A parabolic quantum dot with Rashba coupling in a magnetic field

An electron in the continuum plane has H = ½π² + 4.5r² + ½(σ_xπ_y − σ_yπ_x) − 0.1σ_z, with π = p + 1.25(−y, x) for a field B = 2.5, Pauli matrices σ and ħ = m = e = 1. Enclose E, the lowest level with J = L_z + σ_z/2 = −3/2.

Bounds, including intermediate ones, are rounded outwards (lower ones down, upper ones up). Relative gaps and percentages come from the printed numbers.

The Fock–Darwin frequencies are Ω = √(9 + 1.5625) = 3.25 and Ω ± B/2 = 4.5 and 2. With n₊ and n₋ circular quanta, L_z = n₊ − n₋ and the energy is 3.25 + 4.5n₊ + 2n₋ − 0.1σ_z. The coupling raises n₊ while turning ↑ to ↓, with the squared element (0.5·4.5)²(n₊ + 1)/3.25 = (81/52)(n₊ + 1), and raises n₋ while turning ↓ to ↑, with (4/13)(n₋ + 1). The sector is a chain with energies aᵢ and bonds bᵢ from i to i + 1:
i | n₊, n₋, spin | aᵢ | bᵢ²
0 | 0, 1, ↓ | 5.35 | 8/13
1 | 0, 2, ↑ | 7.15 | 81/52
2 | 1, 2, ↓ | 11.85 | 12/13
3 | 1, 3, ↑ | 13.65 | 81/26
4 | 2, 3, ↓ | 18.35 | 16/13
5 | 2, 4, ↑ | 20.15 | 243/52
6 | 3, 4, ↓ | 24.85 | 20/13

Read as a gauge field, the coupling costs 0.25, and the diamagnetic inequality gives H ≥ 3 − 0.25 − 0.1 = 2.65. Completing a square on each mode instead leaves 3.25 − 0.1 − 9/26 for ↑ and 3.25 + 0.1 − 2/13 for ↓, so H ≥ 729/260.

Cutting the chain gives upper bounds. For lower bounds, Cauchy–Schwarz trades each bond b of the tail for shifts −w and −b²/w of its two sites. If the tail then stays above ε, there are at most as many levels below ε as negative pivots dᵢ = aᵢ − ε − bᵢ²/dᵢ₊₁.

Keep 3 sites, with w alternating between 0.12 and 0.24 from b₂ on. Site 3 becomes 13.65 − 0.24 − (12/13)/0.12 ≥ 5.71769, and site 4 becomes 18.35 − 0.12 − (81/26)/0.24 ≥ 5.24923. Every two sites these rise by 3.9 and 0.0096. At ε = 5.02488:
  d₂ = 6.82512 − 0.12 ≈ 6.70512
  d₁ = 2.12512 − (81/52)/6.70512 ≈ 1.892806
  d₀ = 0.32512 − (8/13)/1.892806 ≈ 0.0000024
With no negative pivots, E ≥ 5.02488. The plain cut at ε = 5.02548 has
  d₂ = 6.82452
  d₁ = 2.12452 − (81/52)/6.82452 ≈ 1.8962706
  d₀ = 0.32452 − (8/13)/1.8962706 ≈ −0.0000036
With one negative pivot, E ≤ 5.02548.

Keep 5 sites, with w alternating between 0.083 and 0.24 from b₄ on. Site 5 becomes 20.15 − 0.24 − (16/13)/0.083 ≥ 5.081455050, and site 6 becomes 24.85 − 0.083 − (243/52)/0.24 ≥ 5.295846153. Every two sites these rise by 2.8 and 0.0096. At ε = 5.024932357:
  d₄ = 13.325067643 − 0.083 ≈ 13.2420676
  d₃ = 8.625067643 − (81/26)/13.2420676 ≈ 8.38980343
  d₂ = 6.825067643 − (12/13)/8.38980343 ≈ 6.7150439779
  d₁ = 2.125067643 − (81/52)/6.7150439779 ≈ 1.89309711342
  d₀ = 0.325067643 − (8/13)/1.89309711342 ≈ 0.00000000066
With no negative pivots, E ≥ 5.024932357. The plain cut at ε = 5.024932455 has
  d₄ = 13.325067545
  d₃ = 8.625067545 − (81/26)/13.3250675 ≈ 8.39126876
  d₂ = 6.825067545 − (12/13)/8.39126876 ≈ 6.7150630928
  d₁ = 2.125067545 − (81/52)/6.7150630928 ≈ 1.893097675743
  d₀ = 0.325067545 − (8/13)/1.893097675743 ≈ −0.00000000078
With one negative pivot, E ≤ 5.024932455.

In exact arithmetic, with gaps relative to the oscillator energy 3.25:
sites | first w | lower | upper | relative gap | seconds
1 | 0.33 | 5.01 | 5.36 | 0.11 | 0.04
2 | 0.24 | 5.023 | 5.057 | 0.010 | 0.04
3 | 0.12 | 5.02488 | 5.02548 | 1.8e-4 | 0.04
4 | 0.24 | 5.024932 | 5.024948 | 4.9e-6 | 0.05
5 | 0.083 | 5.024932357 | 5.024932455 | 3.0e-8 | 0.04

The eigenstate's weights on sites 0 to 4 are about 0.8491, 0.1458, 0.0050, 6.6e-5 and 1.2e-6 (uncertified). They give ⟨σ_z⟩ ≈ −0.708. Second-order perturbation theory from site 0 gives 5.35 − (8/13)/1.8 ≈ 5.0081, which is below the best lower bound by 0.52% of 3.25.

The lowest level at six values of J:
J | without the coupling | lower | upper
3/2 | 7.65 | 7.05633 | 7.05634
1/2 | 3.15 | 2.83636 | 2.83637
−1/2 | 3.35 | 3.17324 | 3.17325
−3/2 | 5.35 | 5.02493 | 5.02494
−5/2 | 7.35 | 6.89455 | 6.89456
−7/2 | 9.35 | 8.77682 | 8.77683
Of these, J = 1/2 is the lowest. Any other J has n₊ ≥ 2 or n₋ ≥ 4, so its quanta carry at least 8. Completing squares with a share 0.2 of that energy absorbs the coupling, and leaves at least 3.25 + 0.8·8 + min(−0.1 − (9/26)/0.2, 0.1 − (2/13)/0.2) ≥ 7.819, so J = 1/2 is the ground state.